Cutting a C₁₈H₁₄ hydrocarbon with three hexagons into fragments: lower bounds in the Hubbard model

The molecule is C₁₈H₁₄, with the SMILES C=Cc1cccc2ccc3cccc(C=C)c3c12. Its 18 carbons, numbered in that order, have one π orbital each, and the 20 bonds are 1–2–…–16, 17–18, 3–18, 7–18, 10–17 and 14–17. The Hamiltonian is H = −Σ tᵢⱼhᵢⱼ + U Σ nᵢ↑nᵢ↓, where hᵢⱼ = Σσ (c†ᵢσ cⱼσ + h.c.) hops along a bond. The hopping tᵢⱼ is 1.1 on 1–2 and 15–16, 0.9 on 2–3 and 14–15, and 1 on the other bonds, with U = 12.

We bound E₀, the lowest energy of this finite lattice model with 18 π electrons, using interacting pieces of at most six atoms.

Bounds are rounded outwards (lower ones down, upper ones up). Gaps and percentages come from the printed numbers.

From above, the best determinant found, which breaks spin symmetry with |n↑ − n↓| up to 0.98, gives −3.309 and a matrix-product state of bond dimension 200 gives E₀ ≤ −4.457, with a hopping energy of −8.71. For a lower bound, put xᵢ = nᵢ − 1 and qᵢ = xᵢ²/2. Since Σxᵢ = 0, the on-site terms equal 12Σqᵢ. If H is cut into pieces, E₀ is at least the sum of their lowest eigenvalues, each taken over all electron numbers N and spins S (Anderson's bound).

Start with the bonds. Each term is shared equally among those of the 20 pieces that contain it. Like pieces share a row.

piece | how many | N, S | energy ≥
−1.1h₁₂ + 12q₁ + 6q₂ | 2 | 2, 0 | −0.50900
−0.9h₂₃ + 6q₂ + 4q₃ | 2 | 2, 0 | −0.58059
−h₃₄ + 4q₃ + 6q₄ | 6 | 2, 0 | −0.70157
−h₃,₁₈ + 4(q₃ + q₁₈) | 5 | 2, 0 | −0.82843
−h₄₅ + 6(q₄ + q₅) | 5 | 2, 0 | −0.60556

So E₀ ≥ −2×0.50900 − 2×0.58059 − 6×0.70157 − 5×0.82843 − 5×0.60556 = −13.55855. The pieces' ground states disagree: ⟨q₃⟩ is 0.047 in {2, 3} but 0.073 in {3, 18} (the symmetry-averaged trial state has 0.022). Moving a little of a term to the piece where it contributes the higher energy raises the sum.

The next table tunes the shares, then adds a free-electron piece that spans the whole graph (its minimum is −Σ|one-electron levels|), and then lets overlapping pieces trade terms Sᵢ·Sⱼ, xᵢxⱼ and longer hops that cancel in the sum. A piece that lies inside a larger one is dropped. A linking piece is a bond that those rings miss, with its neighbours if that makes at most six.

pieces | how many | atoms in each | equal | tuned | free piece | trades | gap/hopping energy | seconds
bonds | 20 | 2 | −13.559 | −13.211 | −13.084 | −13.084 | 99% | 1.3
stars (an atom and its neighbours) | 16 | 3–4 | −7.401 | −5.420 | −5.420 | −5.375 | 11% | 2.9
connected triples | 28 | 3 | −8.316 | −6.419 | −6.419 | −6.386 | 22% | 5.1
hexagons with linking pieces | 5 | 5–6 | −6.050 | −5.606 | −5.606 | −5.562 | 13% | 7.3
connected sets of four | 47 | 4 | −8.002 | −5.227 | −5.227 | −5.065 | 7.0% | 33
bonds with all their neighbours | 18 | 4–6 | −7.029 | −4.975 | −4.975 | −4.847 | 4.5% | 44

For the bonds with all their neighbours, the three steps remove 80%, 0% and 5% of the equal shares' gap. The stars end above the hexagons with linking pieces, although the latter have up to six atoms.

Here is a whole certificate on the bonds with all their neighbours, with the shares from the column “tuned” rounded. Copies are images under the twofold symmetry of H. A piece's slack is its mean in the symmetry-averaged trial state less its bound.

piece | copies | N, S | energy ≥ | slack
−1.1h₁₂ − 0.69h₂₃ − 0.22h₃₄ − 0.19h₃,₁₈ + 12q₁ + 11.93q₂ + 4.69q₃ + 0.55q₄ − 0.03q₁₈ | 2 | 4, 0 or 6, 0 | −0.581 | 0.023
−0.12h₂₃ − 0.38h₃₄ − 0.16h₃,₁₈ − 0.2h₄₅ + 0.08q₂ + 3.75q₃ + 4.74q₄ + 0.13q₅ + 0.12q₁₈ | 2 | 5, 1/2 | −0.206 | 0.026
−0.09h₂₃ − 0.14h₃₄ − 0.3h₃,₁₈ − 0.15(h₇,₁₈ + h₁₇,₁₈) − 0.01q₂ + 3.16q₃ + 0.25q₄ + 0.11q₇ + 0.13q₁₇ + 3.59q₁₈ | 2 | 6, 0 | −0.190 | 0.032
−0.26h₃₄ − 0.54h₄₅ − 0.29h₅₆ − 0.07q₃ + 6.13q₄ + 6.11q₅ + 0.42q₆ | 2 | 4, 0 | −0.286 | 0.025
−0.11h₃,₁₈ − 0.1(h₆₇ + h₁₇,₁₈) − 0.09h₇₈ − 0.22h₇,₁₈ + 0.15q₃ + 0.16q₆ + 2.22q₇ + 0.12q₈ + 0.02q₁₇ + 2.56q₁₈ | 2 | 6, 0 | −0.146 | 0.025
−0.24(h₃,₁₈ + h₁₄,₁₇) − 0.23(h₇,₁₈ + h₁₀,₁₇) − 0.5h₁₇,₁₈ + 0.32(q₃ + q₁₄) + 0.11(q₇ + q₁₀) + 5.59(q₁₇ + q₁₈) | 1 | 6, 0 | −0.340 | 0.065
−0.26h₄₅ − 0.48h₅₆ − 0.22h₆₇ + 0.33q₄ + 5.61q₅ + 5.45q₆ − 0.06q₇ | 2 | 4, 0 | −0.246 | 0.022
−0.23h₅₆ − 0.42h₆₇ − 0.19h₇₈ − 0.18h₇,₁₈ + 0.15q₅ + 5.33q₆ + 4.2q₇ + 0.39q₈ + 0.05q₁₈ | 2 | 5, 1/2 | −0.248 | 0.031
−0.26h₆₇ − 0.55h₇₈ − 0.22h₇,₁₈ − 0.31h₈₉ + 0.64q₆ + 5.36q₇ + 6.95q₈ + 0.32q₉ − 0.03q₁₈ | 2 | 4, 0 or 6, 0 | −0.330 | 0.041
−0.17(h₇₈ + h₉,₁₀) − 0.38h₈₉ + 0.06(q₇ + q₁₀) + 4.22(q₈ + q₉) | 1 | 4, 0 | −0.185 | 0.019

So E₀ ≥ −2×0.581 − 2×0.206 − 2×0.190 − 2×0.286 − 2×0.146 − 0.340 − 2×0.246 − 2×0.248 − 2×0.330 − 0.185 = −4.991. The slacks of all copies add up to 0.534, which is this certificate's gap, and 15% of that lies in the piece on {6, 7, 8, 9, 18} and its image. The best entry in the table of all the cuts gives −4.847 ≤ E₀ ≤ −4.457.